Bound states of a waveguide junction with three leads

· · · · · ↑
· · · · A B
· · C D E ·
← F G H · ·
· I · J K ·
L M · · · ·
· ↓ · · · ·

The lettered columns are 3, 2, 3, 3, 3 and 3 wide, and the rows, from the top, 2, 2, 3, 2 and 3 high. Each arrow continues its row or column to infinity. With hard walls, bound the eigenvalues λₙ of −∇² below the continuum.

Bounds are rounded outwards (lower ones down, upper ones up). Gaps and binding energies come from the printed numbers.

The leads are 2 and 3 wide, so the continuum's edge is π²/9 = 1.096623. Hersch's method gives each shared border its own number p, and adds p∫ψ² over that border to the energy on one side and −p∫ψ² on the other, which changes nothing in total. Each piece then separates into intervals with these Robin coefficients at their ends (∞ at walls), and λ₁ is at least the lowest piece's level. The table gives each interval's two coefficients and its ground state, with rounded constants and coordinates measured within the piece, and adds up the exact levels, each rounded down.

piece | x ends: ground state | y ends: ground state | level ≥
A | (∞, 0.82): sin(0.791x) | (−0.56, ∞): sinh(0.304(2−y)) | 0.626 − 0.093 = 0.533
B | (−0.82, ∞): sinh(0.807(3−x)) | (∞, 0.75): sin(1.09y) | −0.652 + 1.182 = 0.530
C | (∞, 0.12): sin(0.590x) | (−0.37, ∞): sin(0.430(2−y)) | 0.348 + 0.185 = 0.533
D | (−0.12, 0.75): sin(0.269(3−x) + 0.34) | (−0.15, ∞): sin(0.676(2−y)) | 0.072 + 0.457 = 0.529
E | (−0.75, ∞): sinh(0.732(3−x)) | (∞, 0.56): sin(1.03y) | −0.536 + 1.068 = 0.532
F | (0.75, −0.5): sinh(0.465x + 0.72) | (1.39, ∞): sin(0.862(3−y)) | −0.216 + 0.743 = 0.527
G | (0.5, −0.11): sin(0.231x + 0.43) | (∞, 0.37): sin(0.688y) | 0.053 + 0.473 = 0.526
H | (0.11, ∞): sin(0.586(3−x)) | (0.63, 0.15): cos(0.434y − 0.97) | 0.342 + 0.188 = 0.530
I | (∞, ∞): sin(πx/2) | (0.81, −1.39): cosh(1.39y + 0.66) | 2.467 − 1.940 = 0.527
J | (∞, 1.39): sin(0.862x) | (∞, −0.63): sinh(0.453y) | 0.743 − 0.206 = 0.537
K | (−1.39, ∞): sinh(1.39(3−x)) | (∞, ∞): sin(πy/2) | −1.931 + 2.467 = 0.536
L | (∞, −0.77): sinh(0.753x) | (∞, ∞): sin(πy/3) | −0.568 + 1.096 = 0.528
M | (0.77, ∞): sin(1.09(2−x)) | (1.39, −0.81): sinh(0.807y + 0.66) | 1.193 − 0.651 = 0.542

The lead at M, with p = −1.39, has π²/4 − 1.39² ≥ 0.535 and the leads at B and F, with p = −0.75, have π²/9 − 0.75² ≥ 0.534. So λ₁ ≥ 0.526.

Cutting off a lead 1.5 widths down with a Robin wall of coefficient κ leaves a tail that costs at least its threshold minus κ². So λₙ is at least the smaller of that and the cut region's n-th level, which finite elements bound by Lehmann–Goerisch. The same functions, with tails that decay at the rate κ, give upper bounds. Binding is the edge minus the upper bound.

n | widest lead's κ | lower | upper | binding/edge | gap/binding
1 | 0.7191 | 0.579370 | 0.579374 | 47.2% | 0.00077%
2 | 0.2578 | 1.03006 | 1.03011 | 6.07% | 0.075%

Neumann cuts at the arrows' tails (Robin ones in narrower leads) leave level 3 at or above 1.285, so exactly two levels lie below the edge. The maps give the trial probabilities in percent (uncertified), with the sign of ψ, or ± where both signs matter.

n = 1, with under 1% in the leads:
 ·  ·  ·  · <1 <1
 ·  · 12 12 <1  ·
 ·  2 37 35  ·  ·
 · <1  ·  2 <1  ·
<1 <1  ·  ·  ·  ·

n = 2, with 25% in the leads:
  ·   ·   ·   ·  <1  <1
  ·   ·  +1  −4  <1   ·
  · +34 +19 −13   ·   ·
  ·  +2   ·  −2  <1   ·
 <1  <1   ·   ·   ·   ·